An off-centre donor in a parabolic well

The confinement has ω_z = 0.1. In effective atomic units and without spin, H = ½p² + 0.005(z − 4)² − 1/r. Enclose E, the second level with L_z = m = 1, in the 3D continuum.

Bounds, including intermediate ones, are rounded outwards (lower ones down, upper ones up), and each ε up to which W ≥ 0 is proved is rounded down. Gaps and percentages come from the printed numbers.

Expanded, H = H₀ − 1/r with H₀ = ½p² + 0.005z² − 0.04z + 0.08. Its spectrum in the sector starts at E₀ = 0.5·0.1 = 0.05.

Dropping the harmonic terms leaves the Coulomb level n = 3, so E ≥ −1/18. Giving 0.435p² to the attraction puts its level n = 3 at −(1/18)/0.87. Then H₀ − 0.435p² starts at 0.05·√0.13 ≥ 0.01802. Together, E ≥ −0.04584.

To prove E ≥ ε, show that H − ε has at most one negative eigenvalue. For a share t of the kinetic energy, write H − ε = [t(p² + λ²)/2 − 1/r] + W. The bracket is diagonal in the Sturmians, which are Coulomb functions with the common exponent λ and ⟨1/r⟩ = 1. Its entries are tλn − 1, with n = radial nodes + ℓ + 1, so only the first few are negative. If W ≥ 0, then W ≥ WP(PWP)⁻¹PW for any projector P (Aronszajn), and with P on a few Sturmians that leaves a finite matrix.

Now P takes all Sturmians with n ≤ N. The upper bound is Rayleigh–Ritz's in the same shells, with its own λ, and both are checked in interval arithmetic.
N | functions | λ | t | lower | upper | gap/binding | seconds, given λ
3 | 3 | 0.4 | 0.77 | −0.038 | 0.055 | 1.6 | 0.01
4 | 6 | 0.5 | 0.49 | −0.026 | 0.027 | 0.94 | 0.01
6 | 15 | 0.4 | 0.57 | −0.0129 | 0.005 | 0.32 | 0.01
8 | 28 | 0.4 | 0.55 | −0.0105 | −0.0030 | 0.13 | 0.01
11 | 55 | 0.6 | 0.28 | −0.0081 | −0.00574 | 0.042 | 0.02
15 | 105 | 0.6 | 0.275 | −0.00697 | −0.00650 | 0.0083 | 0.05
21 | 210 | 0.8 | 0.16 | −0.006645 | −0.0066148 | 5.3e-4 | 0.07
29 | 406 | 1 | 0.107 | −0.00662013 | −0.006619633 | 8.8e-6 | 0.4
37 | 666 | 1 | 0.107 | −0.006619698 | −0.006619686 | 2.1e-7 | 2
The binding energy obeys 0.056619686 ≤ E₀ − E ≤ 0.056619698, and relative gaps use its lower end. The earlier lower bounds fall short of the best upper one by 86% (free atom) and 69% (shared kinetic energy).

Keeping only the lowest angular momenta, at N = 21 and the same λ, with t searched afresh:
max ℓ | its weight in ψ at N = 37 (uncertified) | lower | upper
1 | 0.5754 | −0.069 | 0.12
2 | 0.1756 | −0.061 | 0.024
3 | 0.0591 | −0.037 | 0.020
4 | 0.1254 | −0.022 | 0.006
5 | 0.0059 | −0.018 | 0.0027

At N = 21 and λ = 0.8, a small t leaves more Sturmians with tλn < 1, and a large t makes W ≥ 0 fail sooner:
t | 1/(tλ) | W ≥ 0 is proved up to ε = | lower
0.02 | 62.5 | 0.04309 | none found
0.04 | 31.3 | 0.03618 | none found
0.09 | 13.9 | 0.01889 | −0.00678
0.16 | 7.81 | −0.00538 | −0.006645
0.32 | 3.91 | −0.06117 | −0.0612

The best Ritz function's moments (uncertified) are ⟨1/r⟩ ≈ 0.117, ⟨x² + y²⟩ ≈ 162, ⟨z²⟩ ≈ 18.2 and ⟨z⟩ ≈ 3.51.

Other levels, bounded the same way:
sector | level | lower | upper | level − E ≥ | ≤
m = 0 | 1 | −0.418371 | −0.418362 | −0.411752 | −0.411742
m = 2 | 1 | −0.009509 | −0.009508 | −0.002890 | −0.002888
m = 1 | 1 | −0.065343 | −0.065342 | −0.058724 | −0.058722

Varying the offset, which leaves E₀ the same:
offset | binding at least | at most
0.4 | 0.065181 | 0.065182
2.4 | 0.062564 | 0.062565
4 | 0.056619 | 0.056620
5.2 | 0.049985 | 0.049989